Weighted clusters for the spin-1 XY model on the kagome lattice with fully connected hexagons, J = (0.8, −1, 0.3), Δ = 0

Spins 1 sit on the infinite kagome lattice with fully connected hexagons. Its 2D cell has three sites (A1 to A3), and A2(0,−1) is A2 shifted by (0,−1) cells. Each cell's 15 bonds form three symmetry classes:
class 1, J₁ = 0.8: A1–A2, A1–A2(0,−1), A1–A3, A1–A3(1,−1), A2–A3, A2–A3(1,0) (making a connected net)
class 2, J₂ = −1: A1–A2(−1,0), A1–A2(1,−1), A1–A3(1,0), A1–A3(0,−1), A2–A3(0,1), A2–A3(1,−1) (second neighbours, making separate nets)
class 3, J₃ = 0.3: A1–A1(1,0), A2–A2(1,−1), A3–A3(0,1) (diameters of the hexagons, making chains)
H = Σ J (SˣᵢSˣⱼ + SʸᵢSʸⱼ + Δ SᶻᵢSᶻⱼ) counts each bond once, with Δ = 0 and ħ = 1. Bound the ground-state energy per site, e.

Bounds are rounded outwards (lower ones down, upper ones up), and the levels in the term-by-term sum down; a tiny safety margin can shift even round values. Unless stated otherwise, gaps and percentages come from the printed numbers.

Let t₁, t₂, t₃ be the means of ⟨SˣSˣ + SʸSʸ⟩ over each class and z₁, z₂, z₃ those of ⟨SᶻSᶻ⟩ over each class. Then e = 1.6 t₁ − 2t₂ + 0.3 t₃. One bond splits by its total Sᶻ, with levels ±√1.28, 0, −0.8, 0.8, 0 in class 1; ±√2, 0, 1, −1, 0 in class 2; ±√0.18, 0, −0.3, 0.3, 0 in class 3. Term by term, e ≥ −2 × 1.1314 − 2 × 1.4143 − 0.4243 = −5.5157.

Any state bounds e from above. These repeat a unit along the given cell vectors, perhaps with commuting or disjoint gates on top, so that interval arithmetic can evaluate them on the infinite lattice.
optimized unit | repeated by | e ≤
nine unentangled spins | (1,1) (1,−2) | −2.95 + 10⁻⁶
nine spins with 45 commuting gates exp(−iθSᶻSᶻ), one a bond, in local axes | (1,1) (1,−2) | −3.0049
one 10-site and one 8-site cluster | (3,−3) (1,1) | −2.9801
one 10-site and one 8-site cluster joined by six 3-site gates | (3,−3) (1,1) | −3.0050

For Anderson's cluster bound, spread one cell's total couplings, 4.8 for t₁, −6 for t₂, 0.9 for t₃, 0 for z₁, 0 for z₂ and 0 for z₃, over the matching terms in a cluster, to make an operator W. Averaged over its symmetry copies, ⟨W⟩ = 3e in the ground state, so e ≥ λ/3 for its lowest eigenvalue λ. The weights can be tuned, and other terms added with weights that cancel over equivalent places, since neither changes that average. These are five of 37 clusters tried with tuned weights, each the best trade-off of bound and simplicity in its size range, except III, picked as a weaker contrast:
I, a triangle with one of its 17 neighbours: A1, A2, A1(1,0), A3
II, a triangle with two of its 17 neighbours: A1, A2, A1(1,0), A3(1,−1), A3
III, a 6-site simplex: A1, A3, A1(−1,0), A2(−1,0), A2(0,−1), A3(0,−1)
IV, a class-1 bond with five of its 13 neighbours: A1, A2, A3, A1(0,1), A2(0,−1), A1(−1,0), A2(−1,1)
V, a 5-site simplex with four of its 22 neighbours: A1, A3, A1(−1,0), A2(−1,0), A3(0,−1), A3(−1,0), A1(−1,1), A2, A2(−1,−1)

The table has certified lower bounds on e, with the number of free weights in brackets. The gap is from a row's best bound to the best trial state's energy, relative to that energy's magnitude, 3.0050.
cluster | sites | bonds by class | equal weights | tuned weights | added one- and two-site terms | added three-site terms | gap | seconds
I | 4 | 3+1+1 | −3.7321 | −3.6276 (4) | −3.5564 (9) | −3.5557 (13) | 18% | 0.2
II | 5 | 4+3+1 | −3.6380 | −3.3440 (10) | −3.3165 (19) | −3.3136 (38) | 10% | 0.7
III | 6 | 6+6+3 | −4.2755 | none free | none free | none free | 42% | 0.3
IV | 7 | 5+6+2 | −3.6428 | −3.2074 (8) | −3.1979 (18) | −3.1975 (49) | 6.4% | 3
V | 9 | 12+7+2 | −3.3404 | −3.2172 (18) | −3.1981 (43) | not run | 6.4% | 23
On IV, tuned weights close 68% of the gap from −3.6428, added one- and two-site terms 1.5% and added three-site terms 0.063%. The 5 sites of II beat the 6 of III by 0.9619.

Number the sites of IV from 1 to 7. Each row's terms share its weight evenly.
for | terms | equal weight | mean in a ground state of that W | tuned weight
t₁ | 1–2 | 0.96 | 0.700 | 1.88
t₁ | 1–3, 2–3 | 1.92 | −1.002 | 3.01
t₁ | 1–5, 2–4 | 1.92 | −1.171 | −0.09
t₂ | 3–4, 3–5 | −2 | 1.024 | −0.21
t₂ | 3–6, 3–7 | −2 | 1.051 | −5.18
t₂ | 4–7, 5–6 | −2 | 1.135 | −0.61
t₃ | 1–6, 2–7 | 0.9 | −1.121 | 0.9
z₁ | 1–2 | 0 | 0.056 | −0.91
z₁ | 1–3, 2–3 | 0 | −0.090 | 0.83
z₁ | 1–5, 2–4 | 0 | −0.190 | 0.08
z₂ | 3–4, 3–5 | 0 | −0.073 | 2.23
z₂ | 3–6, 3–7 | 0 | −0.084 | −1.93
z₂ | 4–7, 5–6 | 0 | −0.146 | −0.3
z₃ | 1–6, 2–7 | 0 | −0.142 | 0
Equal weights let t₁ be −1.171 on 1–5 but 0.700 on the equivalent 1–2. Tuning gives these two terms the weights −0.045 and 1.9, and both means become −0.538 in a mixture of the tuned W's lowest states. For total Sᶻ = 0, 1, 2, 3, 4, W's lowest levels are −9.6243, −9.6250, −9.5451, −9.3289, −8.7816, and no other sector goes below the least of them. With these rounded weights, interval Cholesky factorization proves W ≥ −9.6251, so e ≥ −3.2084. The table's −3.2074 comes from a separate certificate, with the weights tuned to seven decimals.

That optimum still tells apart operators that the lattice makes equivalent. Added terms equalize the sets (a), (b) and (c) in turn, each the best of up to four tried, using five of the ten further free weights.
set | added terms | mean just before its turn | weight
(a) | (Sᶻ₁)², (Sᶻ₂)² | 0.478 | −0.023
(a) | (Sᶻ₃)² | 0.507 | 0.943
(a) | (Sᶻ₄)², (Sᶻ₅)² | 0.466 | −0.468
(a) | (Sᶻ₆)², (Sᶻ₇)² | 0.468 | −0.452
(b) | SˣSˣ + SʸSʸ on 4–5 | 1.064 | 0.766
(b) | SˣSˣ + SʸSʸ on 6–7 | 1.033 | −0.766
(c) | Sᶻ₄Sᶻ₅ | −0.048 | 0.531
(c) | Sᶻ₆Sᶻ₇ | −0.077 | −0.531
The 14 earlier weights are now 1.885, 3.298, −0.383, −1.235, −1.306, −3.459, 0.9, −0.947, 0.956, −0.009, 1.382, 1.665, −3.047, 0. With this rounding, W ≥ −9.5950, so e ≥ −3.1984, a gain of 0.01. With unrounded weights, the three steps bring 57%, 14% and 29% of the gain. The table's −3.1979 comes from a separate certificate, with all 18 free weights tuned to seven decimals.

The best lower bound is the table's entry for IV with added three-site terms, whose certificate isn't printed. So −3.1975 ≤ e ≤ −3.0050, which is 0.0550 to 0.2475 below the unentangled state's −2.95.
uncertified mean | optimum of cluster IV | best trial state | difference × coefficient in e
t₁ | −0.5361 | −0.4985 | 0.0602
t₂ | 1.0749 | 1.0299 | 0.0900
t₃ | −0.6335 | −0.4922 | 0.0424
z₁ | −0.0737 | −0.0142 | 0.0000
z₂ | −0.0847 | −0.0442 | 0.0000
z₃ | −0.0938 | −0.0021 | 0.0000
The last column adds up to 0.1926, which differs from cluster IV's gap of 0.1925 owing to rounding.

Retuning cluster IV, without added terms, at other values of Δ gives these bounds, beside some of its uncertified means:
Δ | e ≥ | z₁ | z₂ | z₃
−0.6 | −3.2802 | −0.02 | −0.12 | −0.06
−0.4 | −3.2472 | −0.04 | −0.11 | −0.06
−0.2 | −3.2208 | −0.05 | −0.10 | −0.07
0.2 | −3.2132 | −0.11 | −0.07 | −0.12
0.4 | −3.2325 | −0.13 | −0.06 | −0.13
0.8 | −3.2942 | −0.16 | −0.03 | −0.17
Used as a trial state at another Δ, the original ground state has energy e + (1.6 z₁ − 2z₂ + 0.3 z₃)(Δ), which can't be below that row's bound. Since e ≤ −3.0050, Δ = 0.8 gives 1.6 z₁ − 2z₂ + 0.3 z₃ ≥ (−3.2942 + 3.0050)/0.8 ≥ −0.362 and Δ = −0.6 gives 1.6 z₁ − 2z₂ + 0.3 z₃ ≤ (−3.2802 + 3.0050)/(−0.6) ≤ 0.459.